Bounds on the lowest ²B₂ and ⁴B₂ levels of three electrons on charges 1, 3/2 and 1 (isosceles triangle with apex angle 90°, R = 2.5 bohr)

Three electrons move in the continuum around fixed point charges: X(1) and X(3) are each a distance R from X(2), at an angle of 90°, where R = 2.5. In atomic units Ĥ = h₁ + h₂ + h₃ + 1/r₁₂ + 1/r₁₃ + 1/r₂₃, with h = −∇²/2 − 1/r_X(1) − (3/2)/r_X(2) − 1/r_X(3). Energies omit the Coulomb energy among the centres, 2·(3/2)/2.5 + 1/3.536 ≈ 1.483. The point group is C2v, with X(1) at (0, 1.77, −0.76), X(2) at (0, 0, 1.01) and X(3) at (0, −1.77, −0.76). In each of the sectors ²B₂ (transforming like y) and ⁴B₂, the levels are E₀ ≤ E₁ ≤ …, with each multiplet counted once. Enclose E₀.

Bounds are rounded outwards (lower ones and ρ down, upper ones up). Percentage gaps come from the printed numbers.

The simplest bound unites the centres. With the hydrogen-like g_A = −∇²/2 − 3.5/r_A, h = (2/7)g_X(1) + (3/7)g_X(2) + (2/7)g_X(3), so dropping the repulsion and filling each g's shells gives at least −13.78125 for doublets (1s² 2s) and −9.1875 for quartets (1s 2s 2p). The states of h below −0.321 are counted by the eigenvalues above 1 of its Birman–Schwinger kernel. Expanding that in 1518 Sturmians, with a bound on the rest, shows that eigenvalue number 29 is at most 0.963, so there are only 28: 12×a₁ + 7×b₂ + 6×b₁ + 3×a₂. Gaussian orbitals |i⟩ approximate those, and 2×b₁ + 4×a₁ + 2×b₂ + a₂ more allow for correlation. Bounds on their residuals prove h ≥ Σ eᵢ|i⟩⟨i| − 0.321(1 − P), where P projects on all 37. These are the main ones used below, with their radius about the centre of charge, their mean inverse distance from each kind of centre (which shows where they sit) and their e:

orbital | √⟨r²⟩ | ⟨1/r_X(1)⟩ | ⟨1/r_X(2)⟩ | e
1a₁ | 1.44 | 0.44 | 1.42 | −1.9555
2a₁ | 2.16 | 0.65 | 0.62 | −1.3167
1b₂ | 2.27 | 0.71 | 0.44 | −1.3023
1b₁ | 2.57 | 0.37 | 0.48 | −0.9356
3a₁ | 3.2 | 0.35 | 0.46 | −0.8171
2b₂ | 3.1 | 0.39 | 0.44 | −0.7275
4a₁ | 3.5 | 0.37 | 0.32 | −0.6976
1a₂ | 3.7 | 0.33 | 0.31 | −0.6226
3b₂ | 4.7 | 0.29 | 0.26 | −0.5734

Without repulsion a configuration has its bare energy, the sum of its e. Bazley's projection restores part of the repulsion: by Cauchy–Schwarz, 1/r₁₂ is at least the operator that is (Q r₁₂ Q)⁻¹ on a set Q of orbital pairs and 0 elsewhere. One use of it is to split Ĥ into pairs, as half the sum of hᵢ + hⱼ + 2/rᵢⱼ. Each term is then above −2.528 (³B₂) as a triplet and −2.712 (¹A₁) as a singlet. That gives (3/4)(−2.528 − 2.712) ≥ −3.930 for doublets, which have on average 3/2 pairs of each kind, and (3/2)(−2.528) ≥ −3.792 for quartets, whose three pairs are all triplets. With the three projected repulsions kept together, a state with an electron outside P is only known to lie above the other two electrons' bound plus that electron's −0.321. That is a ceiling on the bounds, at −3.216 − 0.321 = −3.537 for doublets and −2.883 − 0.321 = −3.204 for quartets. With all pairs in Q, the sectors with the lowest bounds are:

sector | lowest configuration | bare | configurations | E₀ ≥
²B₂ | (1a₁)² 1b₂ | −1.9555 − 1.9555 − 1.3023 = −5.2133 | 4288 | −3.773
²A₁ | (1a₁)² 2a₁ | −1.9555 − 1.9555 − 1.3167 = −5.2277 | 4512 | −3.727
²B₁ | (1a₁)² 1b₁ | −1.9555 − 1.9555 − 0.9356 = −4.8466 | 4144 | ceiling
²A₂ | (1a₁)² 1a₂ | −1.9555 − 1.9555 − 0.6226 = −4.5336 | 3928 | ceiling
⁴B₂ | 1a₁ 2a₁ 1b₂ | −1.9555 − 1.3167 − 1.3023 = −4.5745 | 1982 | −3.516
⁴B₁ | 1a₁ 2a₁ 1b₁ | −1.9555 − 1.3167 − 0.9356 = −4.2078 | 1928 | ceiling
⁴A₂ | 1a₁ 1b₂ 1b₁ | −1.9555 − 1.3023 − 0.9356 = −4.1934 | 1892 | ceiling
⁴A₁ | 1a₁ 2a₁ 3a₁ | −1.9555 − 1.3167 − 0.8171 = −4.0893 | 1968 | ceiling

The next bare energies in ²B₂ are (1a₁)² 2b₂ at −4.6385, 1a₁ 2a₁ 1b₂ at −4.5745 and (1a₁)² 3b₂ at −4.4844. The next bare energies in ⁴B₂ are 1a₁ 1b₂ 3a₁ at −4.0749, 1a₁ 2a₁ 2b₂ at −3.9997 and 1a₁ 1b₂ 4a₁ at −3.9554. With Q limited to pairs of the lowest orbitals (23 s in all), the ceiling and the first two levels' bounds are:

orbitals | ²B₂ ceiling | E₀ ≥ | E₁ ≥ | ⁴B₂ ceiling | E₀ ≥ | E₁ ≥
2 | −3.585 | −4.566 | −4.211 | −3.579 | −4.211 | −4.076
3 | −3.581 | −3.988 | −3.834 | −3.229 | −3.719 | −3.636
4 | −3.579 | −3.986 | −3.832 | −3.229 | −3.719 | −3.636
6 | −3.571 | −3.823 | −3.821 | −3.225 | −3.592 | −3.551
9 | −3.568 | −3.820 | −3.815 | −3.220 | −3.545 | −3.473
13 | −3.565 | −3.810 | −3.659 | −3.218 | −3.540 | −3.335
28 | −3.561 | −3.803 | ceiling | −3.215 | −3.534 | ceiling
32 | −3.550 | −3.789 | ceiling | −3.209 | −3.524 | ceiling
37 | −3.537 | −3.773 | ceiling | −3.204 | −3.516 | ceiling

For a normalized ψ of K symmetrized correlated Gaussians, λ = ⟨Ĥ⟩ is an upper bound and r = (Ĥ − λ)ψ is the residual. If λ < ρ ≤ E₁, then (Ĥ − E₀)(Ĥ − ρ) ≥ 0, which gives Temple's E₀ ≥ λ − ‖r‖²/(ρ − λ). Even with half its kinetic energy, h is certified to stay above −3.3. So with T the electrons' kinetic energy and any s > 0, Ĥ + c ≥ (T + s)/2 for c = 9.9 + s/2. Dividing the product by Ĥ + c discounts the residual's short wavelengths, and gives the weighted bound E₀ ≥ λ − μ(ρ + c)/(ρ − λ) for a certified μ ≥ 2⟨r|(T + s)⁻¹|r⟩. Both norms are rounded up far enough to cover the rounding of λ.

²B₂ has ρ = −3.537, s = 2 and c = 10.9:

K | λ | ‖r‖² | μ | Temple's bound | weighted bound | seconds
4 | −3.660 | 1.99 | 0.120 | −19.9 | −10.844 | 0.2
8 | −3.699 | 1.52 | 0.0585 | −13.09 | −6.358 | 0.3
16 | −3.722 | 1.18 | 0.0284 | −10.11 | −4.853 | 0.8
32 | −3.733 | 0.649 | 0.00974 | −7.05 | −4.099 | 2.6
64 | −3.737 | 0.387 | 0.00288 | −5.68 | −3.844 | 12
128 | −3.7385 | 0.197 | 0.000777 | −4.717 | −3.7669 | 39
256 | −3.73877 | 0.105 | 0.000181 | −4.260 | −3.74538 | 160

In the last row ρ − λ = 0.20177, so the weighted bound subtracts 0.000181·7.363/0.20177 ≤ 0.00661.

⁴B₂ has ρ = −3.204, s = 2 and c = 10.9:

K | λ | ‖r‖² | μ | Temple's bound | weighted bound | seconds
4 | −3.457 | 1.71 | 0.0682 | −10.22 | −5.532 | 0.1
8 | −3.486 | 1.14 | 0.0288 | −7.53 | −4.272 | 0.3
16 | −3.497 | 0.774 | 0.0122 | −6.14 | −3.818 | 0.7
32 | −3.5029 | 0.413 | 0.00353 | −4.89 | −3.5938 | 3.1
64 | −3.5043 | 0.241 | 0.00102 | −4.307 | −3.5305 | 11
128 | −3.50474 | 0.150 | 0.000231 | −4.004 | −3.51066 | 43
256 | −3.50482 | 0.0738 | 6.02×10⁻⁵ | −3.751 | −3.50637 | 140

In the last row ρ − λ = 0.30082, so the weighted bound subtracts 6.02×10⁻⁵·7.696/0.30082 ≤ 0.00155.

Here are the lower bounds together. In brackets is each one's gap to the best upper bound, relative to the ionization energy (the ion's ground energy, from a separate trial function, less this level's upper bound: −3.188 + 3.738 = 0.550 for ²B₂) and the mean electron repulsion (0.997 for ⁴B₂).

method | ²B₂ | ⁴B₂
united centres | −13.782 (1826%) | −9.188 (570%)
bare | −5.2133 (268%) | −4.5745 (107%)
pairs | −3.930 (35%) | −3.792 (29%)
Bazley, 37 orbitals | −3.773 (6.2%) | −3.516 (1.1%)
Temple | −4.260 (95%) | −3.751 (25%)
weighted | −3.74538 (1.2%) | −3.50637 (0.16%)
E₀ ∈ | [−3.74538, −3.73877] | [−3.50637, −3.50482]

⁴B₂ − ²B₂ is in [0.23240, 0.24056], and the first row whose bound on ⁴B₂ proves that order is "Bazley, 37 orbitals". Adding at most 1.483 for the centres puts ²B₂ below −2.255, at least 0.130 below separated centres with one 1s electron on a charge 3/2, one 1s electron on a charge 1 and one 1s electron on another charge 1 (−9/8 − 1/2 − 1/2 = −2.125), which is not the only way to break up. Adding at least 1.482 for the centres puts ⁴B₂ above −2.025, at least 0.100 above separated centres with one 1s electron on a charge 3/2, one 1s electron on a charge 1 and one 1s electron on another charge 1. The lowest doublet is ²B₂, as the same methods give ²A₁ ≥ −3.727 and at least −3.537 in every other sector. The lowest quartet is ⁴B₂, as the same methods give at least −3.204 in every other sector. The last trial functions have these means, which are not bounds (Σ runs over the electrons or their pairs, and equivalent centres are averaged):

state | kinetic energy | r₁₂ | Σ1/rᵢⱼ | Σ1/r_X(1) | Σ1/r_X(2)
²B₂ | 2.093 | 3.03 | 1.232 | 1.640 | 2.523
⁴B₂ | 2.442 | 3.41 | 0.997 | 1.737 | 2.313